The third heavy-hole miniband of a GaAs/AlGaAs superlattice with four layers in 15 nm

At zero in-plane momentum, a heavy hole's envelope u(z) has H = −(d/dz) p (d/dz) + V, with p = (38.1/m) meV nm² for a relative mass m. These model layers repeat without end:

layer | material | d (nm) | V (meV) | m
1 | Al0.2Ga0.8As | 2 | 100 | 0.37
2 | GaAs | 6 | 0 | 0.35
3 | Al0.2Ga0.8As | 2 | 100 | 0.37
4 | GaAs | 5 | 0 | 0.35

Enclose miniband 3 for all Bloch vectors, in meV.

All bounds are rounded outwards (lower ones down, upper ones up). Widths, gaps and percentages come from the printed bounds.

A free (Neumann) cut lets u jump, so it can only lower the levels. A hard (Dirichlet) one forces u = 0, and can only raise them. Neither leaves any dependence on the Bloch vector. Cutting all four interfaces leaves boxes with levels V + p(jπ/d)², from j = 0 if free and j = 1 if hard. Here p ≈ 103.0, 108.86, 103.0, 108.86 and pπ²/d² ≈ 254.1, 29.84, 254.1, 42.98. Rounded outwards, the free levels start 0, 0, 29, 42 and the hard ones 30, 43, 120, 172.

Cutting through the middles of layers 1 and 3 leaves two wells.

between layers | lowest free levels ≥ | lowest hard levels ≤
1 and 3 | 13.5, 52.1, 111.3 | 18.5, 73.6, 164.2
3 and 1 | 17.1, 64.8 | 24.5, 97.2

Sorted, these put miniband 3 in [52.1, 73.6] and miniband 4 above 64.8, which doesn't separate them.

Each level is certified by a count. A layer's solution with end values u and w gives ⟨H − E⟩ = a(u² + w²) − 2buw, where q = √(|E − V|/p), a = pq cot qd and b = pq/sin qd (hyperbolic if E < V). Adding these forms gives an exact Schur complement, a cyclic matrix in which neighbouring interfaces couple by −b (the last by +b if u is antiperiodic). So the levels below E number Σ ⌊qd/π⌋, over layers with E > V, plus that matrix's negative pivots (Wittrick–Williams).

By Floquet theory the bottom of miniband 3 is the third periodic level. At E = 56.2, with p and q unrounded in the later columns:

layer | E − V | q | qd | a | b
1 | −43.8 | 0.6522 | 1.304 | 77.83 | 39.34
2 | 56.2 | 0.7185 | 4.311 | 33.19 | −84.97
3 | −43.8 | 0.6522 | 1.304 | 77.83 | 39.34
4 | 56.2 | 0.7185 | 3.593 | 161.50 | −179.44

From the interface before layer 1, the diagonal is 239.33, 111.02, 111.02, 239.33 and the corner entry 179.44. These rounded entries have pivots 239, 105, 42.0, 0.96, of the same signs as the exact ones, so the count is 2 + 0 = 2 and the bottom is above 56.2.

The top of miniband 3 is the third antiperiodic level. At E = 62.4:

layer | E − V | q | qd | a | b
1 | −37.6 | 0.6043 | 1.209 | 74.41 | 40.80
2 | 62.4 | 0.7571 | 4.543 | 14.12 | −83.62
3 | −37.6 | 0.6043 | 1.209 | 74.41 | 40.80
4 | 62.4 | 0.7571 | 3.786 | 109.78 | −137.27

From the interface before layer 1, the diagonal is 184.19, 88.53, 88.53, 184.19 and the corner entry −137.27. These rounded entries have pivots 184, 79.5, 0.57, −66.5, of the same signs as the exact ones, so the count is 2 + 1 = 3 and the top is below 62.4.

Bisecting on the same count gives the levels for each choice of cut:

cut at | bottom ≥ | top ≤ | excess over the last row's width | time
every interface | 29 | 120 | 1392% | –
every barrier | 52.1 | 73.6 | 252% | 0.1 s
middle of layer 1 only | 55.1 | 65.3 | 67% | 30 ms on average
middle of layer 2 only | 22.1 | 62.4 | 561% | –
middle of layer 3 only | 55.1 | 65.3 | 67% | –
middle of layer 4 only | 22.1 | 76.1 | 785% | –
no cut | 56.24 | 62.34 | – | 26 ms

The free cut in layer 1 loses about 1.1 at the bottom. Adding γu² just after it and subtracting γu² just before it changes nothing in the uncut crystal, but makes the bound 55.93 at γ = 12, 56.24 at γ = 24 and 53.96 at γ = 48 meV nm. These γ are chosen from the uncut crystal's edge state, as about half, once and twice its p(du/dz)/u ≈ 24.2 there.

With no cut, the bottom is also at most 56.25 and the top at least 62.33, so the width lies in [6.08, 6.10]. Miniband 2 ends in [22.15, 22.16], so the gap below lies in [34.08, 34.10]. Miniband 4 starts in [76.01, 76.02], so the gap above lies in [13.67, 13.69].